Bounds on the lowest ²B₂u and ⁴B₁g levels of He₂H₂³⁺ (60° rhombus, R = 0.8 bohr)

Three electrons move in the continuum around fixed nuclei: H(1), He(1), H(2) and He(2) go round a rhombus of side R, whose angle at H(1) is 60°, where R = 0.8. In atomic units Ĥ = h₁ + h₂ + h₃ + 1/r₁₂ + 1/r₁₃ + 1/r₂₃, with h = −∇²/2 − 1/r_H(1) − 2/r_He(1) − 1/r_H(2) − 2/r_He(2). Energies omit the nuclear repulsion, 4·2/0.8 + 4/0.8 + 1/1.386 ≈ 15.722. The point group is D2h, with H(1) at (0.69, 0, 0), He(1) at (0, 0.40, 0), H(2) at (−0.69, 0, 0) and He(2) at (0, −0.40, 0). In each of the sectors ²B₂u (transforming like y) and ⁴B₁g (transforming like xy), the levels are E₀ ≤ E₁ ≤ …, with each multiplet counted once. Enclose E₀.

Bounds are rounded outwards (lower ones and ρ down, upper ones up). Percentage gaps come from the printed numbers.

The simplest bound unites the centres. With the hydrogen-like g_A = −∇²/2 − 6/r_A, h = (1/6)g_H(1) + (1/3)g_He(1) + (1/6)g_H(2) + (1/3)g_He(2), so dropping the repulsion and filling each g's shells gives at least −40.5 for doublets (1s² 2s) and −27 for quartets (1s 2s 2p). The states of h below −0.84 are counted by the eigenvalues above 1 of its Birman–Schwinger kernel. Expanding that in 2024 Sturmians, with a bound on the rest, shows that eigenvalue number 31 is at most 0.95, so there are only 30: 8×ag + 5×b₂u + 5×b₃u + 5×b₁u + 2×b₁g + 2×b₂g + 2×b₃g + au. Gaussian orbitals |i⟩ approximate those, and 3×ag + b₁g + b₂g + b₃g + b₁u + b₂u more allow for correlation. Bounds on their residuals prove h ≥ Σ eᵢ|i⟩⟨i| − 0.84(1 − P), where P projects on all 38. These are the main ones used below, with their radius about the centre of charge, their mean inverse distance from each kind of centre (which shows where they sit) and their e:

orbital | √⟨r²⟩ | ⟨1/r_H(1)⟩ | ⟨1/r_He(1)⟩ | e
1ag | 0.646 | 1.36 | 1.97 | −7.494
1b₂u | 0.937 | 1.02 | 1.65 | −4.503
1b₃u | 1.06 | 1.39 | 1.09 | −4.143
1b₁u | 1.21 | 0.89 | 1.00 | −3.431
2ag | 1.7 | 0.76 | 0.85 | −2.867
1b₁g | 1.9 | 0.67 | 0.68 | −2.039
2b₂u | 2.3 | 0.53 | 0.68 | −1.974
2b₃u | 2.5 | 0.59 | 0.54 | −1.848
3b₃u | 3.1 | 0.40 | 0.39 | −1.151
3b₂u | 3.1 | 0.39 | 0.39 | −1.149
4b₂u | 4.1 | 0.32 | 0.38 | −1.110

Without repulsion a configuration has its bare energy, the sum of its e. Bazley's projection restores part of the repulsion: by Cauchy–Schwarz, 1/r₁₂ is at least the operator that is (Q r₁₂ Q)⁻¹ on a set Q of orbital pairs and 0 elsewhere. One use of it is to split Ĥ into pairs, as half the sum of hᵢ + hⱼ + 2/rᵢⱼ. Each term is then above −10.199 (³B₂u) as a triplet and −12.315 (¹Ag) as a singlet. That gives (3/4)(−10.199 − 12.315) ≥ −16.886 for doublets, which have on average 3/2 pairs of each kind, and (3/2)(−10.199) ≥ −15.299 for quartets, whose three pairs are all triplets. With the three projected repulsions kept together, a state with an electron outside P is only known to lie above the other two electrons' bound plus that electron's −0.84. That is a ceiling on the bounds, at −13.602 − 0.84 = −14.442 for doublets and −11.076 − 0.84 = −11.916 for quartets. With all pairs in Q, the sectors with the lowest bounds are:

sector | lowest configuration | bare | configurations | E₀ ≥
²B₂u | (1ag)² 1b₂u | −7.494 − 7.494 − 4.503 = −19.491 | 2398 | −16.128
²B₃u | (1ag)² 1b₃u | −7.494 − 7.494 − 4.143 = −19.131 | 2309 | −15.979
²B₁u | (1ag)² 1b₁u | −7.494 − 7.494 − 3.431 = −18.419 | 2398 | −15.402
²Ag | (1ag)² 2ag | −7.494 − 7.494 − 2.867 = −17.855 | 2547 | −15.182
²B₁g | (1ag)² 1b₁g | −7.494 − 7.494 − 2.039 = −17.027 | 2171 | −14.548
⁴B₁g | 1ag 1b₂u 1b₃u | −7.494 − 4.503 − 4.143 = −16.140 | 1030 | −13.592
⁴B₃g | 1ag 1b₂u 1b₁u | −7.494 − 4.503 − 3.431 = −15.428 | 1070 | −12.977
⁴B₂g | 1ag 1b₃u 1b₁u | −7.494 − 4.143 − 3.431 = −15.068 | 1030 | −12.727
⁴B₂u | 1ag 1b₂u 2ag | −7.494 − 4.503 − 2.867 = −14.864 | 1088 | −12.718
⁴B₃u | 1ag 1b₃u 2ag | −7.494 − 4.143 − 2.867 = −14.504 | 1062 | −12.477

The next bare energies in ²B₂u are (1ag)² 2b₂u at −16.962, (1ag)² 3b₂u at −16.137 and (1ag)² 4b₂u at −16.098. The next bare energies in ⁴B₁g are 1ag 1b₂u 2b₃u at −13.845, 1ag 1b₃u 2b₂u at −13.611 and 1ag 1b₂u 3b₃u at −13.148. With Q limited to pairs of the lowest orbitals (34 s in all), the ceiling and the first two levels' bounds are:

orbitals | ²B₂u ceiling | E₀ ≥ | E₁ ≥ | ⁴B₁g ceiling | E₀ ≥ | E₁ ≥
2 | −14.602 | −16.443 | −15.737 | −12.478 | −15.307 | −13.613
3 | −14.588 | −16.428 | −15.723 | −12.003 | −13.768 | −13.012
4 | −14.581 | −16.421 | −15.716 | −12.003 | −13.768 | −13.012
6 | −14.547 | −16.366 | −15.682 | −11.985 | −13.734 | −12.994
9 | −14.541 | −16.332 | −14.851 | −11.971 | −13.706 | −12.980
13 | −14.535 | −16.319 | −14.845 | −11.968 | −13.686 | −12.280
30 | −14.519 | −16.287 | −14.704 | −11.958 | −13.664 | −12.110
34 | −14.512 | −16.256 | −14.690 | −11.950 | −13.631 | −12.093
38 | −14.442 | −16.128 | −14.600 | −11.916 | −13.592 | −12.057

For a normalized ψ of K symmetrized correlated Gaussians, λ = ⟨Ĥ⟩ is an upper bound and r = (Ĥ − λ)ψ is the residual. If λ < ρ ≤ E₁, then (Ĥ − E₀)(Ĥ − ρ) ≥ 0, which gives Temple's E₀ ≥ λ − ‖r‖²/(ρ − λ). Even with half its kinetic energy, h is certified to stay above −9.9. So with T the electrons' kinetic energy and any s > 0, Ĥ + c ≥ (T + s)/2 for c = 29.7 + s/2. Dividing the product by Ĥ + c discounts the residual's short wavelengths, and gives the weighted bound E₀ ≥ λ − μ(ρ + c)/(ρ − λ) for a certified μ ≥ 2⟨r|(T + s)⁻¹|r⟩. Both norms are rounded up far enough to cover the rounding of λ.

²B₂u has ρ = −14.6, s = 5 and c = 32.2:

K | λ | ‖r‖² | μ | Temple's bound | weighted bound | seconds
2 | −15.711 | 18.4 | 0.440 | −32.3 | −22.682 | 0.4
4 | −15.832 | 13.4 | 0.255 | −26.8 | −19.475 | 0.8
8 | −15.924 | 10.2 | 0.109 | −23.63 | −17.373 | 1.8
16 | −15.962 | 6.79 | 0.0420 | −20.95 | −16.505 | 4.7
32 | −15.976 | 4.02 | 0.0138 | −18.90 | −16.153 | 14
64 | −15.9809 | 2.20 | 0.00338 | −17.58 | −16.0240 | 54
128 | −15.9820 | 1.32 | 0.000941 | −16.938 | −15.9940 | 200

In the last row ρ − λ = 1.3820, so the weighted bound subtracts 0.000941·17.6/1.3820 ≤ 0.0120.

⁴B₁g has ρ = −12.057, s = 5 and c = 32.2:

K | λ | ‖r‖² | μ | Temple's bound | weighted bound | seconds
2 | −13.256 | 13.8 | 0.367 | −24.8 | −19.422 | 0.3
4 | −13.397 | 11.6 | 0.214 | −22.06 | −16.614 | 0.8
8 | −13.479 | 7.41 | 0.0822 | −18.69 | −14.644 | 2.0
16 | −13.507 | 5.09 | 0.0349 | −17.02 | −13.992 | 4.9
32 | −13.521 | 2.60 | 0.00981 | −15.30 | −13.656 | 15
64 | −13.5245 | 1.56 | 0.00244 | −14.59 | −13.5580 | 56
128 | −13.52542 | 0.763 | 0.000606 | −14.046 | −13.53374 | 220

In the last row ρ − λ = 1.46842, so the weighted bound subtracts 0.000606·20.143/1.46842 ≤ 0.00832.

Here are the lower bounds together. In brackets is each one's gap to the best upper bound, relative to the ionization energy (the ion's ground energy, from a separate trial function, less this level's upper bound: −13.515 + 15.982 = 2.467 for ²B₂u) and the mean electron repulsion (2.468 for ⁴B₁g).

method | ²B₂u | ⁴B₁g
united centres | −40.5 (994%) | −27 (546%)
bare | −19.491 (142%) | −16.140 (106%)
pairs | −16.886 (37%) | −15.299 (72%)
Bazley, 38 orbitals | −16.128 (5.9%) | −13.592 (2.7%)
Temple | −16.938 (39%) | −14.046 (21%)
weighted | −15.9940 (0.49%) | −13.53374 (0.34%)
E₀ ∈ | [−15.9940, −15.9820] | [−13.53374, −13.52542]

⁴B₁g − ²B₂u is in [2.44826, 2.46858], and the first row whose bound on ⁴B₁g proves that order is "pairs". Adding at least 15.721 for the centres puts ²B₂u above −0.273, at least 4.574 above separated ground-state He + He⁺ + H⁺ + H⁺ (at most −(2 − 5/16)² − 2 ≤ −4.847, by a screened 1s² trial function). Adding at least 15.721 for the centres puts ⁴B₁g above 2.187, at least 6.687 above separated ground-state He⁺ + He⁺ + H + H⁺ (−2 − 2 − 1/2 = −4.5). The lowest doublet is ²B₂u, as the same methods give ²B₃u ≥ −15.979, ²B₁u ≥ −15.402, ²Ag ≥ −15.182 and at least −14.548 in every other sector. The lowest quartet is ⁴B₁g, as the same methods give ⁴B₃g ≥ −12.977, ⁴B₂g ≥ −12.727, ⁴B₂u ≥ −12.718 and at least −12.477 in every other sector. The last trial functions have these means, which are not bounds (Σ runs over the electrons or their pairs, and equivalent centres are averaged):

state | kinetic energy | r₁₂ | Σ1/rᵢⱼ | Σ1/r_H(1) | Σ1/r_He(1)
²B₂u | 8.303 | 1.19 | 3.235 | 3.586 | 5.087
⁴B₁g | 8.650 | 1.42 | 2.468 | 3.561 | 4.380